The order of the levels of a linear potential with an exponential centre

In the continuum in three dimensions, H = −∇² + V(r) (ħ = 1, mass ½), with V(r) = r − 2e^(−3r). A level's label starts with its number of radial nodes plus one. In what order do the lowest levels come, and how short a proof does each step have?

Bounds are rounded outwards (lower ones down, upper ones up), and each staircase's heights away from the curve that it bounds, sometimes with an extra margin. Gaps between levels come from the printed numbers.

At a fixed energy ε, the reduced radial function obeys w″ = Qw, with Q = ℓ(ℓ + 1)/r² + (V − ε). By Sturm's theorem its zeros count the sector's levels below ε, and raising Q can only remove zeros. So a staircase above Q can prove that one level is below ε, and a staircase below Q that the next is above. The table lists consecutive levels from a validated integration, with the running number of states, not counting spin. It then gives the uncertified kinetic energy, the gap to the next level, between the middles of their intervals and relative to the lower one's kinetic energy, a separating ε, and the fewest steps found for the two staircases, with at most 60 each and round radii.

level | E between | states | ⟨T⟩ | gap | ε | steps
1s | 2.2498 and 2.2499 | 1 | 0.847 | 129% | 2.8 | 5 + 2
1p | 3.344 and 3.345 | 4 | 1.14 | 60% | 3.7 | 9 + 9
2s | 4.029 and 4.030 | 5 | 1.40 | 15% | 4.14 | 28 + 15
1d | 4.244 and 4.245 | 10 | 1.42 | 44% | 4.6 | 8 + 11
2p | 4.866 and 4.867 | 13 | 1.65 | 11% | 4.96 | 43 + 16
1f | 5.049 and 5.050 | 20 | 1.69 | 25% | 5.2 | 15 + 13
3s | 5.474 and 5.475 | 21 | 1.86 | 8.1% | 5.55 | 54 + 44
2d | 5.624 and 5.625 | 26 | 1.88 | 9.0% | 5.71 | 45 + 16
1g | 5.794 and 5.795 | 35 | 1.93 | – | – | –

Two of these pairs of staircases are written out below. On a step of height ±k², let a be k times its length. Then y = w′/w becomes k(y + k tanh a)/(k + y tanh a) for +k², and k(y − k tan a)/(k + y tan a) for −k². w starts at zero, and the last step adds a zero if it's entered with y < −k. A wall is an infinitely high step, which starts w at zero or ends the count. Each row gives the radius where a step ends, its height (proved in interval arithmetic), a, the new y and the zeros so far. The proof itself uses unrounded a and y.

For 1d < 4.6, Q = 6/r² − 4.6 + r − 2e^(−3r), and a staircase above Q must give at least one zero:
r | height | a | y | zeros
0.85 | wall | – | ∞ | 0
1.35 | 4.4 | 1.049 | 2.685 | 0
1.8 | 0.01 | 0.04500 | 1.218 | 0
2.95 | −0.95 | 1.121 | −0.2229 | 0
3.5 | −0.61 | 0.4296 | −0.6680 | 0
4.3 | 0.03 | 0.1386 | −1.374 | 0
6 | 1.57 | 2.130 | 2.365 | 1
∞ | wall | – | – | 1

For 2p > 4.6, Q = 2/r² − 4.6 + r − 2e^(−3r), and a staircase below Q must give at most one zero:
r | height | a | y | zeros
0.43 | 6.09 | 1.061 | 3.139 | 0
0.68 | 0.14 | 0.09354 | 1.781 | 0
0.94 | −1.52 | 0.3205 | 0.9269 | 0
2.75 | −2.24 | 2.709 | 2.266 | 1
3.2 | −1.59 | 0.5674 | 0.6817 | 1
3.6 | −1.21 | 0.4400 | 0.1268 | 1
4 | −0.85 | 0.3688 | −0.2179 | 1
4.4 | −0.48 | 0.2771 | −0.4557 | 1
4.9 | −0.1 | 0.1581 | −0.6571 | 1
6.1 | 0.38 | 0.7397 | −0.8175 | 1
∞ | 1.55 | – | k ≈ 1.245 | 1

For 1f < 5.2, Q = 12/r² − 5.2 + r − 2e^(−3r), and a staircase above Q must give at least one zero:
r | height | a | y | zeros
0.96 | wall | – | ∞ | 0
1.4 | 8.669 | 1.295 | 3.421 | 0
1.7 | 2.293 | 0.4543 | 2.073 | 0
2 | 0.641 | 0.2402 | 1.405 | 0
2.25 | −0.204 | 0.1129 | 1.001 | 0
2.55 | −0.581 | 0.2287 | 0.6305 | 0
3.3 | −0.798 | 0.6700 | −0.04951 | 0
3.6 | −0.674 | 0.2463 | −0.2598 | 0
3.9 | −0.511 | 0.2145 | −0.4513 | 0
4.2 | −0.319 | 0.1694 | −0.6346 | 0
4.5 | −0.107 | 0.09813 | −0.8243 | 0
4.9 | 0.2 | 0.1789 | −1.106 | 0
5.5 | 0.697 | 0.5009 | −1.860 | 0
7.4 | 2.42 | 2.956 | 1.653 | 1
∞ | wall | – | – | 1

For 3s > 5.2, Q = −5.2 + r − 2e^(−3r), and a staircase below Q must give at most two zeros:
r | height | a | y | zeros
0.31 | −7.21 | 0.8324 | 2.444 | 0
0.63 | −5.68 | 0.7626 | 0.08419 | 0
1.6 | −4.88 | 2.143 | 3.737 | 1
2 | −3.62 | 0.7611 | 0.6704 | 1
2.35 | −3.21 | 0.6271 | −0.4939 | 1
3.4 | −2.86 | 1.776 | 3.178 | 2
3.9 | −1.81 | 0.6727 | 0.7308 | 2
4.3 | −1.31 | 0.4578 | 0.1269 | 2
4.6 | −0.91 | 0.2862 | −0.1480 | 2
5 | −0.61 | 0.3124 | −0.4264 | 2
5.5 | −0.21 | 0.2291 | −0.6810 | 2
6.2 | 0.29 | 0.3770 | −0.8943 | 2
∞ | 0.99 | – | k ≈ 0.9950 | 2